Finite-size gap criteria for a 6-state chain with a matrix-product ground state

On an infinite chain with the states |0⟩, |1⟩, |2⟩, |3⟩, |4⟩, |5⟩, Ω has amplitudes ⋯A(s₁)A(s₂)⋯, where
A(0) = [[0,0,0], [0,0,0], [2,0,0]]
A(1) = [[0,0,1], [0,0,0], [0,0,0]]
A(2) = [[0,1,0], [0,0,2], [0,0,0]]
A(3) = [[2,0,0], [0,1,0], [0,0,2]]
A(4) = [[0,1,0], [0,0,1], [0,0,0]]
A(5) = [[0,0,0], [1,0,0], [0,1,0]]
In H = Σhᵢ, each h projects 2 adjacent sites on the kernel of their density matrix in Ω. Bound the bulk gap Δ.

All bounds are rounded outwards (lower ones down, upper ones up). The percentage width comes from the printed bounds, as does the percentage after “at least”, which is rounded down.

The entries of A(s₁)A(s₂) give the 2-site states that occur in Ω:
(1,1): 2|10⟩ + |25⟩ + 4|33⟩ + |45⟩
(1,2): |15⟩ + |23⟩ + 2|32⟩ + 2|34⟩ + |43⟩
(1,3): 2|13⟩ + 2|22⟩ + |24⟩ + 2|31⟩ + 2|42⟩ + |44⟩
(2,1): 4|20⟩ + |35⟩ + 2|40⟩ + 2|53⟩
(2,2): 2|25⟩ + |33⟩ + |45⟩ + |52⟩ + |54⟩
(2,3): 4|23⟩ + 2|32⟩ + |34⟩ + 2|43⟩ + |51⟩
(3,1): 4|03⟩ + 4|30⟩ + |55⟩
(3,2): 2|02⟩ + 2|04⟩ + 2|35⟩ + |53⟩
(3,3): 2|01⟩ + 4|33⟩ + 2|52⟩ + |54⟩
They span 9 of 36 dimensions. Products of length 2 span all 3×3 matrices and 3 sites have exactly 9 zero-energy states. So on any longer stretch those differ only by their end indices, and Ω is the infinite chain's only one. The range of h is the orthogonal complement, spanned by these vectors:
|00⟩; |05⟩; |11⟩; |12⟩; |14⟩; |21⟩; |41⟩; |50⟩
|01⟩ + |25⟩ − |45⟩ − |52⟩; |01⟩ + 2|10⟩ − |33⟩ + |52⟩; |25⟩ − |45⟩ + |52⟩ − 2|54⟩; |01⟩ − |10⟩ + 2|45⟩ − 2|54⟩
|02⟩ − |04⟩; |20⟩ − 2|40⟩; |02⟩ + |20⟩ − 2|53⟩; |02⟩ + |04⟩ − 2|35⟩ + |40⟩
|03⟩ − |30⟩; |03⟩ − 4|55⟩
|13⟩ − |22⟩; |13⟩ − |31⟩; |13⟩ − |42⟩; |24⟩ − |44⟩; |13⟩ − |24⟩ − |44⟩
|15⟩ − |32⟩ + |43⟩; |32⟩ − |34⟩ − |51⟩; |15⟩ + |32⟩ − |34⟩ − |43⟩ + |51⟩; |23⟩ − |32⟩ + |34⟩ − |43⟩ − |51⟩

H² is H plus anticommutators, and only those of overlapping terms can be negative. Projectors obey {h₁,h₂} ≥ −c(h₁ + h₂), where c² is the largest eigenvalue x < 1 of h₁h₂. Its distinct blocks with such an x above 0:
On the 21 states connected to |001⟩ h₁ and h₂ have ranks 15 and 15; x = 0.498
On the 13 states connected to |002⟩ h₁ and h₂ have ranks 10 and 10; x = 0.517
On the 5 states connected to |003⟩ h₁ and h₂ have ranks 4 and 4; (1089x − 256)(x − 1)³ = 0; x = 0.235
On the 30 states connected to |011⟩ h₁ and h₂ have ranks 22 and 22; x = 0.714
On the 36 states connected to |012⟩ h₁ and h₂ have ranks 25 and 25; x = 0.697
On the 34 states connected to |013⟩ h₁ and h₂ have ranks 23 and 23; x = 0.626
On the 27 states connected to |015⟩ h₁ and h₂ have ranks 18 and 18; x = 0.710
On the 11 states connected to |113⟩ h₁ and h₂ have ranks 10 and 10; (81x − 4)(x − 1)⁹ = 0; x = 4/81
On the 23 states connected to |115⟩ h₁ and h₂ have ranks 19 and 19; x = 0.566
So c ≤ 0.845: H² ≥ (1 − 2c)H has coefficient −0.69 and fails.

Finite-size criteria. Let εₘ be the least nonzero level of m consecutive terms. Here ε₃ ≥ 0.1146, so for weights wⱼ the translates of (Σwⱼhⱼ)² sum to at least ε₃(Σwⱼ)²H/3, by Cauchy–Schwarz. That sum counts the products of terms n apart with weight qₙ = Σwⱼwⱼ₊ₙ. Compared with q₁H², it lacks only products of commuting terms, which are ≥ 0, and h² = h bounds its excess.
Knabe's flat weights: w = (1, 1, 1), q = (3, 2, 1), so 2H² + H ≥ (3²/3)·0.1146H, which is empty unless ε₃ > 1/3.
Gosset and Mozgunov's j(m + 1 − j): w = (3, 4, 3), q = (34, 24, 9), so 24H² + 10H ≥ (10²/3)·0.1146H, which is empty unless ε₃ > 3/10.

The transfer map E(X) = ΣA(s)XA(s)ᵀ is [[4,2,1], [1,1,5], [4,1,4]] on X₁₁,X₂₂,X₃₃, [[2,3], [1,2]] on X₁₂,X₂₃ (likewise transposed) and 4 on X₁₃ (likewise transposed). From (x − 4)²(x² − 4x + 1)²(x³ − 9x² + 13x − 25) = 0 its top eigenvalue is λ = 7.737, with left eigenvector L = diag(1, 0.4199, 0.8294) and right R = diag(1, 1.176, 1.385). The next in modulus is 4, so the correlation length is 1.52.

One site has density matrix [[0.16225,0,0,0,0,0], [0,0.06773,0,0,0,0], [0,0,0.17131,0,0.11442,0], [0,0,0,0.44449,0,0], [0,0,0.11442,0,0.08597,0], [0,0,0,0,0,0.06825]]. A single mode Σₓe^(ikx)(Oₓ − ⟨O⟩)Ω is orthogonal to Ω, so Δ is at most its energy f/S, where f and S are the Fourier sums over all x of ⟨O₀†HOₓ⟩ and of the connected Cₓ = ⟨O₀†Oₓ⟩. Cₓ and S come from unrounded values. The 9 best distinct bounds from the |s⟩⟨t| (all of these have ⟨O⟩ = 0), with k the best multiple of π/2 or π/3 for each O:
O | C₀, C₁, C₂ | f | k | S | Δ ≤
|0⟩⟨3| | 0.444, 0.0839, 0.0434 | 0.529 − 0.0116 cos k | 0 | 0.792 | 0.654
|0⟩⟨5| | 0.0682, 0, 0.00813 | 0.06329 − 0.01387 cos k | 0 | 0.1008 | 0.491
|2⟩⟨1| | 0.0677, 0, 0.00226 | 0.0637 − 0.00986 cos k | 0 | 0.0768 | 0.702
|2⟩⟨3| | 0.444, 0.0443, 0.0394 | 0.479 − 0.00484 cos k | 0 | 0.688 | 0.690
|3⟩⟨0| | 0.162, 0.0839, 0.0434 | 0.0845 + 0.0252 cos k | 0 | 0.510 | 0.216
|3⟩⟨1| | 0.0677, 0.0350, 0.0181 | 0.0466 + 0.0105 cos k | 0 | 0.213 | 0.269
|3⟩⟨2| | 0.171, 0.0443, 0.0394 | 0.1212 − 0.01115 cos k | 0 | 0.4146 | 0.266
|3⟩⟨4| | 0.0860, 0.0222, 0.0197 | 0.0593 − 0.00555 cos k | 0 | 0.208 | 0.259
|3⟩⟨5| | 0.0682, 0.0176, 0.00848 | 0.0408 + 0.00103 cos k | 0 | 0.136 | 0.308
Optimizing a plane wave of one tensor B that replaces the A's on 1, 2 sites (45, 270 parameters, 0.3 s) gives Δ ≤ 0.0842, 0.0783 at k = 0.

The lower bounds from each length follow, but no length makes a finite-size criterion positive. A semidefinite program also finds a γ for which H² − γH splits into positive m-term pieces and positive distant products, so Δ ≥ γ.
m | largest matrix | εₘ ≥ | unknowns in the program | γ | seconds
2 | 36 | 0.1552 | 56 | fails (≈ −0.29) | 0.1
3 | 184 | 0.1146 | 2525 | 0.0433 | 9

So 0.0433 ≤ Δ ≤ 0.0783, a width of 45% of the upper bound. The level ε₃ exceeds Δ by at least 46%.